Forces and potentials from energy bounds for ¹A₁, ³B₂ and ³A₁ in two electrons on charges 3/2, 3/2, 3/2, 3/2 and 1/2 (centred square, R = 1.5 bohr)

Two electrons move in the continuum around fixed point charges: X(2), X(3), X(4) and X(5) go round a square, at a distance R from X(1) at its centre, where R = 1.5. In atomic units Ĥ = h₁ + h₂ + 1/r₁₂, with h = −∇²/2 − (3/2)/r_X(1) − (3/2)/r_X(2) − (3/2)/r_X(3) − (3/2)/r_X(4) − (1/2)/r_X(5). Energies omit the Coulomb energy among the centres, (3/4)/1.5 + 3·(9/4)/1.5 + 2·(3/4)/2.1213 + 2·(9/4)/2.1213 + (3/4)/3 + (9/4)/3 ≈ 8.828. The point group is C2v, with X(1) at (0, 0, −0.23), X(2) at (0, 1.50, −0.23), X(3) at (0, 0, 1.27) and X(5) at (0, 0, −1.73) and the others placed by symmetry. In each of the sectors ¹A₁ (totally symmetric), ³B₂ (transforming like y) and ³A₁, the levels are E₀ ≤ E₁ ≤ …, with each multiplet counted once. What does an enclosure of E₀ prove about the exact state?

Bounds are rounded outwards (lower ones and ρ down, upper ones up), and the factor 2λ + 2c − s is rounded up. Relative widths come from the printed numbers.

Certified lower bounds on the levels of h include −4.522 (1a₁), −3.531 (1b₂), −3.389 (2a₁), −2.898 (3a₁), −2.345 (4a₁) and −2.085 (2b₂). Their sums bound the levels of Ĥ, as the repulsion is positive. Bazley's projection, 1/r₁₂ ≥ (Q r₁₂ Q)⁻¹ with Q spanned by the pairs of 39 orbitals, restores part of it:

sector | some low configurations without repulsion | Bazley's E₀ ≥ | Bazley's E₁ ≥
¹A₁ | (1a₁)² −9.044, 1a₁ 2a₁ −7.911, 1a₁ 3a₁ −7.420 | −8.202 | −7.166
³B₂ | 1a₁ 1b₂ −8.053, 1b₂ 2a₁ −6.920, 1a₁ 2b₂ −6.607 | −7.516 | −6.428
³A₁ | 1a₁ 2a₁ −7.911, 1a₁ 3a₁ −7.420, 1a₁ 4a₁ −6.867 | −7.344 | −6.863

A normalized ψ of K correlated Gaussians has λ = ⟨Ĥ⟩ and r = (Ĥ − λ)ψ. Even with half its kinetic energy, h is certified to stay above −6. So with T the electrons' kinetic energy and any s > 0, Ĥ + c ≥ (T + s)/2 for c = 12 + s/2. Given ρ ≤ E₁ and μ ≥ ⟨r|(Ĥ + c)⁻¹|r⟩, the weighted Temple inequality bounds λ − E₀ by ε = μ(ρ + c)/(ρ − λ). Where Bazley's bound on E₀ is closer, ε is the distance to that. The part χ of ψ orthogonal to the exact state lies above ρ and has ⟨χ|Ĥ − E₀|χ⟩ ≤ ε, so ‖χ‖² ≤ b = ε/(ρ − λ) and ⟨χ|T|χ⟩ ≤ τ = 2ε + (2λ + 2c − s)b. By hydrogen's inequality ⟨χ|1/r|χ⟩ ≤ ‖χ‖‖∇χ‖, its 1/r₁₂ is at most √(bτ), and its Σ1/r over both electrons twice that. For an operator A ≥ 0, √⟨A⟩ obeys the triangle inequality, so the exact mean lies between the two values (√⟨ψ|A|ψ⟩ ± √⟨χ|A|χ⟩)², once the larger is divided by 1 − b. Each step is rounded outwards, with μ covering the rounding of λ, and each ± has one more unit in its last digit for the rounding of the root before it.

¹A₁ has ρ = −7.166, s = 2 and c = 13. Some smaller bases give:

K | λ | μ | ε | b | τ | √(T in ψ) ± √τ | exact T
32 | −8.1607 | 0.00591 | 0.0347 | 0.0349 | 0.338 | 1.519 ± 0.583 | [0.8, 4.6]
64 | −8.16274 | 0.00102 | 0.00598 | 0.00600 | 0.0581 | 1.520 ± 0.243 | [1.6, 3.2]
128 | −8.163091 | 0.000140 | 0.000820 | 0.000823 | 0.00797 | 1.5207 ± 0.0894 | [2.04, 2.60]

At K = 256 (120 s), λ = −8.163134 and μ = 1.73×10⁻⁵. Rounding up, ε = 0.000102, b = 0.000102/0.997134 = 0.000103, τ = 2·0.000102 + 7.68·0.000103 = 0.000996 and √(bτ) = 0.000321.

A | mean in ψ | its root ± √(bound in χ) | exact mean | relative width
T | 2.31249 | 1.5207 ± 0.0317 | [2.21, 2.42] | 9.1%
1/r₁₂ | 0.78387 | 0.8854 ± 0.0181 | [0.752, 0.817] | 8.3%
Σ1/r_X(1) | 2.62830 | 1.6212 ± 0.0255 | [2.54, 2.72] | 6.8%
Σ1/r_X(2) | 1.43409 | 1.1975 ± 0.0255 | [1.37, 1.50] | 9.1%
Σ1/r_X(3) | 1.63696 | 1.2794 ± 0.0255 | [1.57, 1.71] | 8.6%
Σ1/r_X(5) | 1.11869 | 1.0577 ± 0.0255 | [1.06, 1.18] | 11%

³B₂ has ρ = −6.428, s = 2 and c = 13. Some smaller bases give:

K | λ | μ | ε | b | τ | √(T in ψ) ± √τ | exact T
32 | −7.5023 | 0.00326 | 0.0137 | 0.0128 | 0.143 | 1.675 ± 0.380 | [1.6, 4.3]
64 | −7.50354 | 0.000509 | 0.00312 | 0.00291 | 0.0325 | 1.675 ± 0.182 | [2.2, 3.5]
128 | −7.503723 | 7.11×10⁻⁵ | 0.000435 | 0.000405 | 0.00452 | 1.6756 ± 0.0674 | [2.58, 3.04]

At K = 256 (120 s), λ = −7.5037470 and μ = 1.14×10⁻⁵. Rounding up, ε = 0.0000697, b = 0.0000697/1.0757470 = 6.48×10⁻⁵, τ = 2·0.0000697 + 9.00·6.48×10⁻⁵ = 0.000723 and √(bτ) = 0.000217.

A | mean in ψ | its root ± √(bound in χ) | exact mean | relative width
T | 2.80759 | 1.6756 ± 0.0270 | [2.71, 2.90] | 6.8%
1/r₁₂ | 0.52193 | 0.7224 ± 0.0149 | [0.500, 0.544] | 8.4%
Σ1/r_X(1) | 2.09851 | 1.4486 ± 0.0210 | [2.03, 2.16] | 6.2%
Σ1/r_X(2) | 1.73318 | 1.3165 ± 0.0210 | [1.67, 1.79] | 6.9%
Σ1/r_X(3) | 1.30834 | 1.1438 ± 0.0210 | [1.260, 1.357] | 7.4%
Σ1/r_X(5) | 1.04689 | 1.0232 ± 0.0210 | [1.004, 1.091] | 8.3%

³A₁ has ρ = −6.863, s = 2 and c = 13. Some smaller bases give:

K | λ | μ | ε | b | τ | √(T in ψ) ± √τ | exact T
32 | −7.3284 | 0.00599 | 0.0156 | 0.0336 | 0.346 | 1.729 ± 0.590 | [1.2, 5.6]
64 | −7.3307 | 0.00104 | 0.0133 | 0.0285 | 0.293 | 1.729 ± 0.543 | [1.4, 5.4]
128 | −7.33114 | 0.000161 | 0.00212 | 0.00453 | 0.0466 | 1.729 ± 0.217 | [2.2, 3.9]

At K = 256 (120 s), λ = −7.331197 and μ = 2.18×10⁻⁵. Rounding up, ε = 0.000286, b = 0.000286/0.468197 = 0.000611, τ = 2·0.000286 + 9.34·0.000611 = 0.00628 and √(bτ) = 0.00196.

A | mean in ψ | its root ± √(bound in χ) | exact mean | relative width
T | 2.99082 | 1.7294 ± 0.0794 | [2.72, 3.28] | 19%
1/r₁₂ | 0.55444 | 0.7446 ± 0.0444 | [0.49, 0.63] | 25%
Σ1/r_X(1) | 2.17088 | 1.4734 ± 0.0628 | [1.98, 2.37] | 18%
Σ1/r_X(2) | 1.26032 | 1.1226 ± 0.0628 | [1.12, 1.41] | 23%
Σ1/r_X(3) | 2.20573 | 1.4852 ± 0.0628 | [2.02, 2.40] | 17%
Σ1/r_X(5) | 1.06120 | 1.0301 ± 0.0628 | [0.93, 1.20] | 25%

The total energy E is E₀ ∈ [λ − ε, λ] plus the centres' own [8.8284, 8.8285]. The virial theorem gives the force on a uniform stretch, −R dE/dR = E + ⟨T⟩:

state | E | E + ⟨T⟩ | dE/dR | the frame tends to
¹A₁ | [0.6651, 0.6654] | [2.8751, 3.0854] | [−2.06, −1.91] | expand
³B₂ | [1.3245, 1.3248] | [4.0345, 4.2248] | [−2.82, −2.68] | expand
³A₁ | [1.4969, 1.4974] | [4.2169, 4.7774] | [−3.19, −2.81] | expand

The exact means are ordered (with overlapping ones in braces) as follows.
T: ¹A₁ < {³B₂, ³A₁}
1/r₁₂: {³A₁, ³B₂} < ¹A₁
Σ1/r_X(1): {³A₁, ³B₂} < ¹A₁
Σ1/r_X(2): {³A₁, ¹A₁} < ³B₂
Σ1/r_X(3): ³B₂ < ¹A₁ < ³A₁
Σ1/r_X(5): {³A₁, ³B₂, ¹A₁}